A lower bound worked in full for silylallene (H₃SiCHCCH₂), (4e, 4o)

The model geometry is Cs, with these bond lengths in Å: C1–C2 1.29; C2–C3 1.30; Si–C3 1.89; C1–H1, C1–H2 1.08; C3–H3 1.07; Si–H4, Si–H5 1.47; Si–H6 1.46. Angles: C1–C2–C3 180°, C2–C3–Si 123°, H3–C3–Si 117°, H6–Si–C3 110°, H4–Si–C3 108°, H1–C1–C2 122°. Dihedrals: H4–Si–C3–C2 121°, H1–C1–C3–Si −89°, C2–C3–Si–H6 0°, H3–C3–Si–H6 180°. H is the Coulomb Hamiltonian of 4 electrons in the 4 natural orbitals of a ¹A′ CASSCF/cc-pVDZ solution, with 17 inner orbitals (14 a′, 3 a″) kept full.

Orbitals (Cs labels; main atomic weights):
1 (a′): π(C1–C2); C1 2p 54%, C2 2p 44%
2 (a″): π(C2–C3); C3 2p 53%, C2 2p 44%
3 (a″): π*(C2–C3); C2 2p 51%, C3 2p 44%
4 (a′): π*(C1–C2); C2 2p 50%, C1 2p 46%

With E_pq = Σ_σ a†_pσ a_qσ, and leaving out the constant energy of the nuclei and inner orbitals, H = Σ h_pq E_pq + ½ Σ (pq|rs)(E_pq E_rs − δ_qr E_ps). The integrals below, rounded to whole millihartrees (mEh), define this finite model, whose lower bounds say nothing about the continuum. Those not related to them by permutation symmetry are zero.
h₁₁ = −1487, h₂₂ = −1481, h₃₃ = −1213, h₄₄ = −1201, h₁₄ = −149, h₂₃ = 159
(11|11) = 465, (22|22) = 455, (33|33) = 486, (44|44) = 492, (11|22) = 318, (11|33) = 346, (11|44) = 465, (22|33) = 457, (22|44) = 343, (33|44) = 373
(12|12) = 6, (13|13) = 8, (14|14) = 134, (23|23) = 132, (24|24) = 8, (34|34) = 10
(11|14) = −9, (11|23) = −88, (12|13) = −7, (12|24) = 7, (12|34) = −7, (13|24) = −7, (13|34) = 8, (14|22) = 84, (14|23) = −20, (14|33) = 87, (14|44) = 6, (22|23) = 6, (23|33) = −12, (23|44) = −90, (24|34) = −8

Enclose its lowest singlet energy E by a trial state and a certificate short enough to check.

Energy bounds are rounded outwards (lower ones down, upper ones up), and floors on eigenvalues and the certificate's constant are rounded down. Gaps come from the printed energies.

The determinant Φ with occupations |2200⟩ has E₀ = 2h₁₁ + 2h₂₂ + (11|11) + (22|22) + 4(11|22) − 2(12|12) = −3756. These orthogonal functions have its spin:
E₄₁²Φ/2, with coupling to Φ (14|14) = 134, lies −2h₁₁ + 2h₄₄ − (11|11) + (44|44) − 4(11|22) + 4(22|44) + 2(12|12) − 2(24|24) = 695 above it
E₃₂²Φ/2, with coupling to Φ (23|23) = 132, lies −2h₂₂ + 2h₃₃ − (22|22) + (33|33) − 4(11|22) + 4(11|33) + 2(12|12) − 2(13|13) = 675 above it
E₃₁²E₄₂²Φ/4, with coupling to Φ 0
On Φ and these, H − E₀ has the lower triangle [0; 134, 695; 132, 0, 675; 0, 132, 134, 1378]. The coefficients 1, −0.19, −0.19, 0.03 give E ≤ −3756 − 53.4152/1.0731 ≤ −3805.77. Full CI, which is numerically exact, gives E ≤ −3806.918, so the correlation energy E₀ − E is 50.918 mEh.

On 4 electrons, H is a sum over pairs of K = (h + h′)/3 + v, where h and h′ act on the pair's two electrons and v is their repulsion. A singlet has on average 3 singlet and 3 triplet pairs. Each costs at least K's lowest eigenvalue for its spin (the D condition). The normalized pair 11 has 2×(−1487)/3 + 465 = −526.3, and 12 has (−1487 − 1481)/3 + 318 ± 6. Here are K's blocks, as rounded lower triangles, each with a floor on its eigenvalues that was proved by exact elimination.
Singlet 11, 14, 22, 23, 33, 44: [−526.3; −83.0, −297.0; 6.0, 9.9, −532.3; −9.9, −14.0, 83.4, −309.0; 8.0, 11.3, 132.0, 58.0, −322.7; 134.0, −61.8, 8.0, −11.3, 10.0, −308.7] ≥ −606.7
Singlet 12, 13, 24, 34: [−665.3; −42.0, −546.0; 41.3, −27.0, −543.0; −27.0, 45.3, −45.0, −421.7] ≥ −686.1
Triplet 12, 13, 24, 34: [−677.3; −28.0, −562.0; −27.3, 13.0, −559.0; 13.0, −29.3, −29.0, −441.7] ≥ −688.3
Triplet 14: −565.0
Triplet 23: −573.0
So E ≥ −3×686.1 − 3×688.3 = −4123.2, a gap of 621% of the correlation energy.

Holes give the Q condition. The full shell has the Fock elements F₁₁ = −1487 + 465 + 2×318 − 6 + 2×346 − 8 + 2×465 − 134 = 1088, F₂₂ = −1481 + 455 + 2×318 − 6 + 2×457 − 132 + 2×343 − 8 = 1064, F₃₃ = −1213 + 486 + 2×346 − 8 + 2×457 − 132 + 2×373 − 10 = 1475, F₄₄ = −1201 + 492 + 2×465 − 134 + 2×343 − 8 + 2×373 − 10 = 1501, F₁₄ = 175 and F₂₃ = −188, and the energy tr(h + F) = −254. Its 4 holes have −F for h and the same repulsion, and form 3 singlet and 3 triplet pairs.
Singlet 11, 14, 22, 23, 33, 44: [−260.3; −95.2, −264.0; 6.0, 9.9, −254.3; −9.9, −14.0, 97.1, −257.3; 8.0, 11.3, 132.0, 71.7, −497.3; 134.0, −74.0, 8.0, −11.3, 10.0, −508.7] ≥ −573.2
Singlet 12, 13, 24, 34: [−393.3; −32.3, −500.3; 32.7, −27.0, −504.0; −27.0, 36.7, −35.3, −609.0] ≥ −626.8
Triplet 12, 13, 24, 34: [−405.3; −18.3, −516.3; −18.7, 13.0, −520.0; 13.0, −20.7, −19.3, −629.0] ≥ −635.4
Triplet 14: −532.0
Triplet 23: at least −521.4
So E ≥ −254 − 3×626.8 − 3×635.4 = −4040.6, a gap of 459%.

Subtracting squares first does better. Let γ_pq = ⟨E_pq⟩ and Γ_pq,rs = Σ_στ ⟨a†_pσ a†_qτ a_sτ a_rσ⟩ = Γ_qp,sr = Γ_rs,pq in a real state, so that ⟨H⟩ = Σ h_pq γ_pq + ½ Σ (pr|qs) Γ_pq,rs. ‖B‖² is ⟨B†B⟩ summed over any spin components, P†_pq = a†_p↑a†_q↓ + a†_q↑a†_p↓ (one term if p = q), and σ_pq = a†_p σ a_q with Pauli's matrices.
s₁ = ‖P†₁₁ − 0.53P†₁₄ + 0.19P†₄₄‖² = 1.5979 − 1.2809γ₁₁ − 0.317γ₄₄ + 1.2614γ₁₄ + 0.5Γ₁₁,₁₁ + 0.2809Γ₁₄,₁₄ + 0.2809Γ₁₄,₄₁ + 0.01805Γ₄₄,₄₄ − 1.06Γ₁₁,₁₄ + 0.19Γ₁₁,₄₄ − 0.2014Γ₁₄,₄₄
s₂ = ‖P†₂₂ + 0.58P†₂₃ + 0.19P†₃₃‖² = 1.7089 − 1.3364γ₂₂ − 0.3725γ₃₃ − 1.3804γ₂₃ + 0.5Γ₂₂,₂₂ + 0.3364Γ₂₃,₂₃ + 0.3364Γ₂₃,₃₂ + 0.01805Γ₃₃,₃₃ + 1.16Γ₂₂,₂₃ + 0.19Γ₂₂,₃₃ + 0.2204Γ₂₃,₃₃
s₃ = ‖E₂₃ + 0.2E₃₂ − 0.17E₁₄ − 0.08E₄₁‖² = 0.0064γ₁₁ + 0.04γ₂₂ + γ₃₃ + 0.0289γ₄₄ + 0.0353Γ₁₄,₄₁ + 1.04Γ₂₃,₃₂ + 0.0272Γ₁₁,₄₄ − 0.228Γ₁₂,₄₃ − 0.372Γ₁₃,₄₂ + 0.4Γ₂₂,₃₃
s₄ = ‖σ₁₄ − 0.19σ₄₁ − 0.09σ₂₃ + 0.04σ₃₂‖² = 0.1083γ₁₁ + 0.0048γ₂₂ + 0.0243γ₃₃ + 3γ₄₄ − 2.0722Γ₁₄,₁₄ − 1.0361Γ₁₄,₄₁ − 0.0194Γ₂₃,₂₃ − 0.0097Γ₂₃,₃₂ + 1.14Γ₁₁,₄₄ − 0.2284Γ₁₂,₃₄ − 0.1142Γ₁₂,₄₃ + 0.3904Γ₁₃,₂₄ + 0.1952Γ₁₃,₄₂ + 0.0216Γ₂₂,₃₃
s₅ = ‖E₁₃ − 0.73E₁₂ + 0.72E₄₃ − 0.4E₂₁‖² = 0.16γ₁₁ + 0.5329γ₂₂ + 1.5184γ₃₃ − 1.46γ₂₃ + 0.6929Γ₁₂,₂₁ + Γ₁₃,₃₁ + 0.5184Γ₃₄,₄₃ + 0.584Γ₁₁,₂₂ − 0.8Γ₁₁,₂₃ − 1.46Γ₁₂,₃₁ − 1.0512Γ₁₃,₂₄ + 1.44Γ₁₃,₃₄ − 0.576Γ₁₄,₂₃
s₆ = ‖σ₂₃ − 0.19σ₃₂ + 0.1σ₁₄ + 0.01σ₄₁‖² = 0.0003γ₁₁ + 0.1083γ₂₂ + 3γ₃₃ + 0.03γ₄₄ − 0.0202Γ₁₄,₁₄ − 0.0101Γ₁₄,₄₁ − 2.0722Γ₂₃,₂₃ − 1.0361Γ₂₃,₃₂ − 0.006Γ₁₁,₄₄ + 0.036Γ₁₂,₃₄ + 0.018Γ₁₂,₄₃ − 0.3924Γ₁₃,₂₄ − 0.1962Γ₁₃,₄₂ + 1.14Γ₂₂,₃₃
s₇ = ‖E₂₄ + 0.42E₂₁ − 0.38E₃₄‖² = 0.1764γ₁₁ + 1.1444γ₄₄ + 0.84γ₁₄ + 0.1764Γ₁₂,₂₁ + Γ₂₄,₄₂ + 0.1444Γ₃₄,₄₃ + 0.84Γ₁₂,₂₄ − 0.3192Γ₁₃,₂₄ − 0.76Γ₂₄,₄₃
s₈ = ‖E₄₃ − 0.89E₁₃ + 0.71E₂₁ − 0.61E₁₂‖² = 0.5041γ₁₁ + 0.3721γ₂₂ + 1.7921γ₃₃ + 1.0858γ₂₃ + 0.8762Γ₁₂,₂₁ + 0.7921Γ₁₃,₃₁ + Γ₃₄,₄₃ − 0.8662Γ₁₁,₂₂ − 1.2638Γ₁₁,₂₃ + 1.0858Γ₁₂,₃₁ − 1.22Γ₁₃,₂₄ − 1.78Γ₁₃,₃₄ + 1.42Γ₁₄,₂₃
s₉ = ‖E₁₄ + 0.19E₂₃ + 0.18E₄₁ − 0.01E₃₂‖² = 0.0324γ₁₁ + 0.0001γ₂₂ + 0.0361γ₃₃ + γ₄₄ + 1.0324Γ₁₄,₄₁ + 0.0362Γ₂₃,₃₂ + 0.36Γ₁₁,₄₄ + 0.0484Γ₁₂,₄₃ + 0.3764Γ₁₃,₄₂ − 0.0038Γ₂₂,₃₃
s₁₀ = ‖E₃₄ + 0.61E₂₄ − 0.55E₂₁‖² = 0.3025γ₁₁ + 1.3721γ₄₄ − 0.671γ₁₄ + 0.3025Γ₁₂,₂₁ + 0.3721Γ₂₄,₄₂ + Γ₃₄,₄₃ − 0.671Γ₁₂,₂₄ − 1.1Γ₁₃,₂₄ + 1.22Γ₂₄,₄₃

In ⟨H⟩ − 151.1s₁ − 141s₂ − 144s₃ − 58s₄ − 13s₅ − 17s₆ − 16.5s₇ − 5s₈ − 16s₉ − 1.7s₁₀, these coefficients change:
constant: −1.5979×151.1 − 1.7089×141 ≥ −482.4
γ₁₁: −1487 + 1.2809×151.1 − 0.0064×144 − 0.1083×58 − 0.16×13 − 0.0003×17 − 0.1764×16.5 − 0.5041×5 − 0.0324×16 − 0.3025×1.7 ≈ −1309.21
γ₂₂: −1481 + 1.3364×141 − 0.04×144 − 0.0048×58 − 0.5329×13 − 0.1083×17 − 0.3721×5 − 0.0001×16 ≈ −1309.24
γ₃₃: −1213 + 0.3725×141 − 144 − 0.0243×58 − 1.5184×13 − 3×17 − 1.7921×5 − 0.0361×16 ≈ −1386.16
γ₄₄: −1201 + 0.317×151.1 − 0.0289×144 − 3×58 − 0.03×17 − 1.1444×16.5 − 16 − 1.3721×1.7 ≈ −1368.99
γ₁₄: −298 − 1.2614×151.1 − 0.84×16.5 + 0.671×1.7 ≈ −501.32
γ₂₃: 318 + 1.3804×141 + 1.46×13 − 1.0858×5 ≈ 526.19
Γ₁₁,₁₁: 232.5 − 0.5×151.1 = 156.95
Γ₁₂,₂₁: 6 − 0.6929×13 − 0.1764×16.5 − 0.8762×5 − 0.3025×1.7 ≈ −10.81
Γ₁₃,₃₁: 8 − 13 − 0.7921×5 ≈ −8.96
Γ₁₄,₁₄: 465 − 0.2809×151.1 + 2.0722×58 + 0.0202×17 ≈ 543.09
Γ₁₄,₄₁: 134 − 0.2809×151.1 − 0.0353×144 + 1.0361×58 + 0.0101×17 − 1.0324×16 ≈ 130.22
Γ₂₂,₂₂: 227.5 − 0.5×141 = 157
Γ₂₃,₂₃: 457 − 0.3364×141 + 0.0194×58 + 2.0722×17 ≈ 445.92
Γ₂₃,₃₂: 132 − 0.3364×141 − 1.04×144 + 0.0097×58 + 1.0361×17 − 0.0362×16 ≈ −47.6
Γ₂₄,₄₂: 8 − 16.5 − 0.3721×1.7 ≈ −9.13
Γ₃₃,₃₃: 243 − 0.01805×141 ≈ 240.45
Γ₃₄,₄₃: 10 − 0.5184×13 − 0.1444×16.5 − 5 − 1.7 ≈ −5.82
Γ₄₄,₄₄: 246 − 0.01805×151.1 ≈ 243.27
Γ₁₁,₁₄: −18 + 1.06×151.1 ≈ 142.17
Γ₁₁,₂₂: 6 − 0.584×13 + 0.8662×5 ≈ 2.74
Γ₁₁,₂₃: −14 + 0.8×13 + 1.2638×5 ≈ 2.72
Γ₁₁,₄₄: 134 − 0.19×151.1 − 0.0272×144 − 1.14×58 + 0.006×17 − 0.36×16 ≈ 29.6
Γ₁₂,₂₄: 14 − 0.84×16.5 + 0.671×1.7 ≈ 1.28
Γ₁₂,₃₁: −14 + 1.46×13 − 1.0858×5 ≈ −0.45
Γ₁₂,₃₄: −14 + 0.2284×58 − 0.036×17 ≈ −1.36
Γ₁₂,₄₃: −40 + 0.228×144 + 0.1142×58 − 0.018×17 − 0.0484×16 ≈ −1.62
Γ₁₃,₂₄: −14 − 0.3904×58 + 1.0512×13 + 0.3924×17 + 0.3192×16.5 + 1.22×5 + 1.1×1.7 = −3.07
Γ₁₃,₃₄: 16 − 1.44×13 + 1.78×5 = 6.18
Γ₁₃,₄₂: −40 + 0.372×144 − 0.1952×58 + 0.1962×17 − 0.3764×16 ≈ −0.44
Γ₁₄,₂₃: −14 + 0.576×13 − 1.42×5 ≈ −13.61
Γ₁₄,₄₄: 12 + 0.2014×151.1 ≈ 42.43
Γ₂₂,₂₃: 12 − 1.16×141 = −151.56
Γ₂₂,₃₃: 132 − 0.19×141 − 0.4×144 − 0.0216×58 − 1.14×17 + 0.0038×16 ≈ 27.04
Γ₂₃,₃₃: −24 − 0.2204×141 ≈ −55.08
Γ₂₄,₄₃: −16 + 0.76×16.5 − 1.22×1.7 ≈ −5.53
Sharing each, unrounded, among its equal moments gives new integrals, and a new K.
Singlet 11, 14, 22, 23, 33, 44: [−558.91; −17.63, −219.43; 2.74, 9.90, −558.82; 1.92, −13.81, 16.85, −500.14; 8.00, 11.31, 27.04, 85.08, −443.20; 29.60, −88.16, 8.00, −11.31, 10.00, −426.11] ≥ −565.84
Singlet 12, 13, 24, 34: [−565.63; −0.53, −561.42; 1.09, −1.76, −558.87; −1.49, 6.54, −5.07, −551.21] ≥ −565.85
Triplet 12, 13, 24, 34: [−544.00; −0.08, −543.50; 0.19, −1.31, −540.61; 0.13, −0.36, 0.46, −539.56] ≥ −544.02
Triplet 14, 23: [−479.86; 0.19, −404.95] ≥ −479.87
So E ≥ −482.4 − 3×565.85 − 3×544.02 = −3812.01, a gap of 10%, and with the short trial state −3812.01 ≤ E ≤ −3805.77.

What each square buys, with the weights optimized afresh each time:
square | E ≥ with those up to it | E ≥ with all but it
s₁ | −3940.1 | −3942.3
s₂ | −3871.1 | −3935.5
s₃ | −3864.8 | −3838.3
s₄ | −3833.2 | −3826.1
s₅ | −3828.4 | −3828.1
s₆ | −3820.8 | −3819.9
s₇ | −3817.7 | −3818.6
s₈ | −3812.0 | −3817.7
s₉ | −3811.3 | −3811.8
s₁₀ | −3811.3 | −3811.3

A semidefinite program over all squares of aa, a†a† and a†a (DQG) certifies −3808.200 (a gap of 2.5%, in 0.02 s). Adding T1 and T2′, the sums of two squares of cubic operators whose three-electron terms cancel, gives −3806.931 (a gap of 0.026%, in 0.05 s).